An exotic atom with two K⁻ and four π⁻ around a charge 6

Two K⁻ and four π⁻, with masses rounded to 7/2 and 1, move in the continuum around a fixed point charge, with Coulomb forces alone: H = Σ (pᵢ²/(2mᵢ) − 6/rᵢ) + Σ 1/rᵢⱼ. The K⁻ are bosons. The π⁻ are bosons. Bound the lowest energy E.

Final and intermediate bounds are rounded outwards (lower ones down, upper ones up). Gaps come from the printed bounds.

1. No repulsion. The 1s orbitals have exponents 21 and 6 and energies −63 and −18, so E ≥ −2·63 − 4·18 = −198.

2. Pair projections. By Cauchy–Schwarz, 1/rᵢⱼ is at least 1/⟨rᵢⱼ⟩ times the projector on both being in 1s. For 1s exponents a and b, ⟨r⟩ = 3/(2a) + 3/(2b) − (3a² + 7ab + 3b²)/(2(a + b)³). With lengths in units of 1/6:
K⁻K⁻: ⟨r⟩ = 35/(16·(7/2)) = 0.625, and 6/0.625 = 9.6
K⁻π⁻: ⟨r⟩ = 3/7 + 3/2 − (3·(7/2)² + 7·(7/2) + 3·1²)/(2·(9/2)³) ≤ 1.577, and 6/1.577 ≥ 3.804
π⁻π⁻: ⟨r⟩ = 35/16 ≤ 2.188, and 6/2.188 ≥ 2.742
Leaving 1s costs at least 47.25 for K⁻ and 13.5 for π⁻. The projectors commute, so it's enough to list the extra energy by how many of each species stay in 1s:
(2, 4): 9.6 + 8·3.804 + 6·2.742 = 56.484
(2, 3): 13.5 + 9.6 + 6·3.804 + 3·2.742 = 54.15
(2, 2): 2·13.5 + 9.6 + 4·3.804 + 2.742 = 54.558
(2, 1): 3·13.5 + 9.6 + 2·3.804 = 57.708
(2, 0): 4·13.5 + 9.6 = 63.6
(1, 4): 47.25 + 4·3.804 + 6·2.742 = 78.918
In all other cases the excitations alone cost more than the first row. The least is at (2, 3), so E ≥ −198 + 54.15 = −143.85.

3. A trial state. The orbital e^(−ar) has ⟨p²⟩ = a² and ⟨1/r⟩ = a, and repels e^(−br) by ab(a² + 3ab + b²)/(a + b)³. Use e^(−20r) for K⁻ and e^(−3r) for π⁻.
K⁻: 20²/7 − 6·20 ≤ −62.85
π⁻: 3²/2 − 6·3 = −13.5
K⁻K⁻: ⟨1/r⟩ = 5·20/8 = 12.5
K⁻π⁻: ⟨1/r⟩ = 20·3·(20² + 3·20·3 + 3²)/23³ ≤ 2.905
π⁻π⁻: ⟨1/r⟩ = 5·3/8 = 1.875
E ≤ −2·62.85 − 4·13.5 + 12.5 + 8·2.905 + 6·1.875 = −132.71.

Result: −143.85 ≤ E ≤ −132.71. The gap is 17.1% of the trial energy's rise above step 1, 65.29. The trial orbitals correspond to charges of about 5.71 for K⁻ and 3.00 for π⁻. Step 2 is limited by the escape of one π⁻ from 1s, which saves 2.334 against (2, 4).

Second case. Two K⁻ and four π⁻, with masses rounded to 7/2 and 1, move in the continuum around a fixed point charge, with Coulomb forces alone: H = Σ (pᵢ²/(2mᵢ) − 7/rᵢ) + Σ 1/rᵢⱼ.

1. No repulsion. The 1s orbitals have exponents 49/2 and 7 and energies −343/4 and −49/2, so E ≥ −2·(343/4) − 4·(49/2) = −269.5.

2. Pair projections. With lengths in units of 1/7:
K⁻K⁻: ⟨r⟩ = 35/(16·(7/2)) = 0.625, and 7/0.625 = 11.2
K⁻π⁻: ⟨r⟩ = 3/7 + 3/2 − (3·(7/2)² + 7·(7/2) + 3·1²)/(2·(9/2)³) ≤ 1.577, and 7/1.577 ≥ 4.438
π⁻π⁻: ⟨r⟩ = 35/16 ≤ 2.188, and 7/2.188 ≥ 3.199
Leaving 1s costs at least 64.31 for K⁻ and 18.37 for π⁻.
(2, 4): 11.2 + 8·4.438 + 6·3.199 = 65.898
(2, 3): 18.37 + 11.2 + 6·4.438 + 3·3.199 = 65.795
(2, 2): 2·18.37 + 11.2 + 4·4.438 + 3.199 = 68.891
(2, 1): 3·18.37 + 11.2 + 2·4.438 = 75.186
(1, 4): 64.31 + 4·4.438 + 6·3.199 = 101.256
In all other cases the excitations alone cost more than the first row. The least is at (2, 3), so E ≥ −539/2 + 65.795 ≥ −203.71.

3. A trial state. Use e^(−23r) for K⁻ and e^(−4r) for π⁻.
K⁻: 23²/7 − 7·23 ≤ −85.42
π⁻: 4²/2 − 7·4 = −20
K⁻K⁻: ⟨1/r⟩ = 5·23/8 = 14.375
K⁻π⁻: ⟨1/r⟩ = 23·4·(23² + 3·23·4 + 4²)/27³ ≤ 3.838
π⁻π⁻: ⟨1/r⟩ = 5·4/8 = 2.5
E ≤ −2·85.42 − 4·20 + 14.375 + 8·3.838 + 6·2.5 ≤ −190.76.

Result: −203.71 ≤ E ≤ −190.76. The gap is 16.4% of the trial energy's rise above step 1, 78.74. The trial orbitals correspond to charges of about 6.57 for K⁻ and 4.00 for π⁻. Step 2 is limited by the escape of one π⁻ from 1s, which saves 0.103 against (2, 4).

Third case. Four K⁻ and two π⁻, with masses rounded to 7/2 and 1, move in the continuum around a fixed point charge, with Coulomb forces alone: H = Σ (pᵢ²/(2mᵢ) − 7/rᵢ) + Σ 1/rᵢⱼ.

1. No repulsion. The 1s orbitals have exponents 49/2 and 7 and energies −343/4 and −49/2, so E ≥ −4·(343/4) − 2·(49/2) = −392.

2. Pair projections. With lengths in units of 1/7:
K⁻K⁻: ⟨r⟩ = 35/(16·(7/2)) = 0.625, and 7/0.625 = 11.2
K⁻π⁻: ⟨r⟩ = 3/7 + 3/2 − (3·(7/2)² + 7·(7/2) + 3·1²)/(2·(9/2)³) ≤ 1.577, and 7/1.577 ≥ 4.43
π⁻π⁻: ⟨r⟩ = 35/16 ≤ 2.188, and 7/2.188 ≥ 3.19
Leaving 1s costs at least 64.3 for K⁻ and 18.3 for π⁻.
(4, 2): 6·11.2 + 8·4.43 + 3.19 = 105.83
(4, 1): 18.3 + 6·11.2 + 4·4.43 = 103.22
(4, 0): 2·18.3 + 6·11.2 = 103.8
(3, 2): 64.3 + 3·11.2 + 6·4.43 + 3.19 = 127.67
(3, 1): 64.3 + 18.3 + 3·11.2 + 3·4.43 = 129.49
(3, 0): 64.3 + 2·18.3 + 3·11.2 = 134.5
In all other cases the excitations alone cost more than the first row. The least is at (4, 1), so E ≥ −392 + 103.22 ≥ −288.8.

3. A trial state. Use e^(−21r) for K⁻ and e^(−3r) for π⁻.
K⁻: 21²/7 − 7·21 = −84
π⁻: 3²/2 − 7·3 = −16.5
K⁻K⁻: ⟨1/r⟩ = 5·21/8 ≤ 13.13
K⁻π⁻: ⟨1/r⟩ = 21·3·(21² + 3·21·3 + 3²)/24³ ≤ 2.92
π⁻π⁻: ⟨1/r⟩ = 5·3/8 ≤ 1.88
E ≤ −4·84 − 2·16.5 + 6·13.13 + 8·2.92 + 1.88 ≤ −264.9.

Result: −288.8 ≤ E ≤ −264.9. The gap is 18.8% of the trial energy's rise above step 1, 127.1. The trial orbitals correspond to charges of about 6.00 for K⁻ and 3.00 for π⁻. Step 2 is limited by the escape of one π⁻ from 1s, which saves 2.61 against (4, 2).

Fourth case. Four K⁻ and two π⁻, with masses rounded to 7/2 and 1, move in the continuum around a fixed point charge, with Coulomb forces alone: H = Σ (pᵢ²/(2mᵢ) − 10/rᵢ) + Σ 1/rᵢⱼ.

1. No repulsion. The 1s orbitals have exponents 35 and 10 and energies −175 and −50, so E ≥ −4·175 − 2·50 = −800.

2. Pair projections. With lengths in units of 1/10:
K⁻K⁻: ⟨r⟩ = 35/(16·(7/2)) = 0.625, and 10/0.625 = 16
K⁻π⁻: ⟨r⟩ = 3/7 + 3/2 − (3·(7/2)² + 7·(7/2) + 3·1²)/(2·(9/2)³) ≤ 1.577, and 10/1.577 ≥ 6.34
π⁻π⁻: ⟨r⟩ = 35/16 ≤ 2.188, and 10/2.188 ≥ 4.57
Leaving 1s costs at least 131.2 for K⁻ and 37.5 for π⁻.
(4, 2): 6·16 + 8·6.34 + 4.57 = 151.29
(4, 1): 37.5 + 6·16 + 4·6.34 = 158.86
(4, 0): 2·37.5 + 6·16 = 171
(3, 2): 131.2 + 3·16 + 6·6.34 + 4.57 = 221.81
In all other cases the excitations alone cost more than the first row. The least is at (4, 2), so E ≥ −800 + 151.29 ≥ −648.8.

3. A trial state. Use e^(−32r) for K⁻ and e^(−6r) for π⁻.
K⁻: 32²/7 − 10·32 ≤ −173.7
π⁻: 6²/2 − 10·6 = −42
K⁻K⁻: ⟨1/r⟩ = 5·32/8 = 20
K⁻π⁻: ⟨1/r⟩ = 32·6·(32² + 3·32·6 + 6²)/38³ ≤ 5.73
π⁻π⁻: ⟨1/r⟩ = 5·6/8 = 3.75
E ≤ −4·173.7 − 2·42 + 6·20 + 8·5.73 + 3.75 ≤ −609.2.

Result: −648.8 ≤ E ≤ −609.2. The gap is 20.8% of the trial energy's rise above step 1, 190.8. The trial orbitals correspond to charges of about 9.14 for K⁻ and 6.00 for π⁻.